Four spinless fermions on a ring with a barrier

Four spinless fermions (ħ = m = 1) move in the continuum on a ring of circumference 10, with −5 ≤ x ≤ 5, in the potential v(x) = 0.5χ[−0.25, 0.25], where χ is 1 on its interval and 0 elsewhere. They have the softened dipolar repulsion w(r) = 0.5/(r² + 1)^(3/2) along the chord r = (10/π)|sin(πΔx/10)|. E is the lowest level without flux. What does a flux Φ of half a quantum do?

Bounds, including those on w and one-particle levels, are rounded outwards (lower ones down, upper ones up). Gaps come from the printed numbers.

The lowest one-particle levels are:
Φ | orbital | free wavenumber | energy to first order in v | certified at least
0 | 1 | 0 | 0 + 0.025 | 0.017
0 | 2, 3 | ±(1/5)π | 0.197 + 0.025 ± 0.025 | 0.197, 0.244
0 | 4, 5 | ±(2/5)π | 0.790 + 0.025 ± 0.023 | 0.791, 0.838
0 | 6, 7 | ±(3/5)π | 1.777 + 0.025 ± 0.021 | 1.779, 1.824
½ | 1, 2 | ±(1/10)π | 0.049 + 0.025 ± 0.025 | 0.049, 0.089
½ | 3, 4 | ±(3/10)π | 0.444 + 0.025 ± 0.024 | 0.445, 0.492
½ | 5, 6 | ±(1/2)π | 1.234 + 0.025 ± 0.023 | 1.236, 1.282
Dropping w gives E ≥ 0.017 + 0.197 + 0.244 + 0.791 = 1.249, and w ≥ w(10/π) ≥ 0.013 for each of six pairs raises that to 1.327.

A preliminary trial state gives E ≤ 1.52. Bazley's inequality w ≥ P[P(w + c)⁻¹P]⁻¹P − c holds for any projection P and shift c > 0. If P keeps the orbital products with energy under the cutoff 1.52 + 6c, all others stay at or above 1.52, and a finite matrix gives the bound. Projected singly, the pairs in the orbitals (1,2,3,4), even or odd under exchange, would trade means for harmonic means:
pair | number | ⟨w⟩ | 1/⟨1/(w + 0.05)⟩ − 0.05
(1,2) odd | 1 | 0.106 − 0.078 ≈ 0.028 | 0.022
(1,3) odd | 1 | 0.100 − 0.070 ≈ 0.030 | 0.024
(1,4) odd | 1 | 0.105 − 0.049 ≈ 0.056 | 0.040
(2,3) odd | 1 | 0.083 − 0.028 ≈ 0.055 | 0.039
(2,4) odd | 1 | 0.105 − 0.053 ≈ 0.052 | 0.033
(3,4) odd | 1 | 0.105 − 0.055 ≈ 0.050 | 0.032
First order is about 1.249 + 0.028 + 0.030 + 0.056 + 0.055 + 0.052 + 0.050 ≈ 1.520. The cutoff 1.82 keeps two states and gives 1.448. The best trial state's main configurations in the first eight orbitals have these uncertified weights.
orbitals | energy | in that matrix's lowest state | in the best trial state
(1,2,3,4) | 0.017 + 0.197 + 0.244 + 0.791 = 1.249 | 1.0000 | 0.9984
(1,3,4,6) | 0.017 + 0.244 + 0.791 + 1.779 = 2.831 | left out | 0.0003
(1,2,5,6) | 0.017 + 0.197 + 0.838 + 1.779 = 2.831 | left out | 0.0003
(1,2,4,7) | 0.017 + 0.197 + 0.791 + 1.824 = 2.829 | left out | 0.0003
(1,3,5,7) | 0.017 + 0.244 + 0.838 + 1.824 = 2.923 | left out | 0.0002
all others | – | under 0.0005 | 0.0005

Rayleigh–Ritz gives upper bounds, and gaps are relative to w's effect, 0.269.
c | cutoff | states | lower | upper | gap | time
0.05 | 1.82 | 2 | 1.448 | 1.522 | 28% | 20 ms
0.2 | 2.72 | 7 | 1.496 | 1.522 | 9.7% | 30 ms
0.3 | 3.32 | 19 | 1.506 | 1.520 | 5.2% | 30 ms
0.7 | 5.72 | 69 | 1.5160 | 1.5188 | 1.0% | 40 ms
1.5 | 10.52 | 322 | 1.51803 | 1.51844 | 0.15% | 90 ms
3 | 19.52 | 1345 | 1.518350 | 1.518380 | 0.011% | 0.91 s
At the fixed cutoff 10.52, c = 0.075 gives 1.51577, c = 0.75 gives 1.51772, c = 1.5 gives 1.51803 and c = 1.65 gives only the omitted states' 10.52 − 6 × 1.65 = 0.62. Altogether 1.518350 ≤ E ≤ 1.518380.

The same method encloses the other state.
state | bound without w | main orbitals and weight | lower | upper | minus E
lowest level at Φ = ½ | 1.075 | (1,2,3,4), over 99% | 1.346176 | 1.346208 | [−0.172204, −0.172142]
The flux lowers the ground state by between 0.172142 and 0.172204.

Other repulsions give:
w | ground state at Φ = 0 | at Φ = ½ | shift
0.05/(r² + 1)^(3/2) | [1.27813, 1.27815] | [1.10447, 1.10449] | [−0.17368, −0.17364]
0.125/(r² + 1)^(3/2) | [1.31854, 1.31857] | [1.14513, 1.14516] | [−0.17344, −0.17338]
0.25/(r² + 1)^(3/2) | [1.38554, 1.38559] | [1.21255, 1.21260] | [−0.17304, −0.17294]
0.75/(r² + 1)^(3/2) | [1.64944, 1.64965] | [1.47804, 1.47827] | [−0.17161, −0.17117]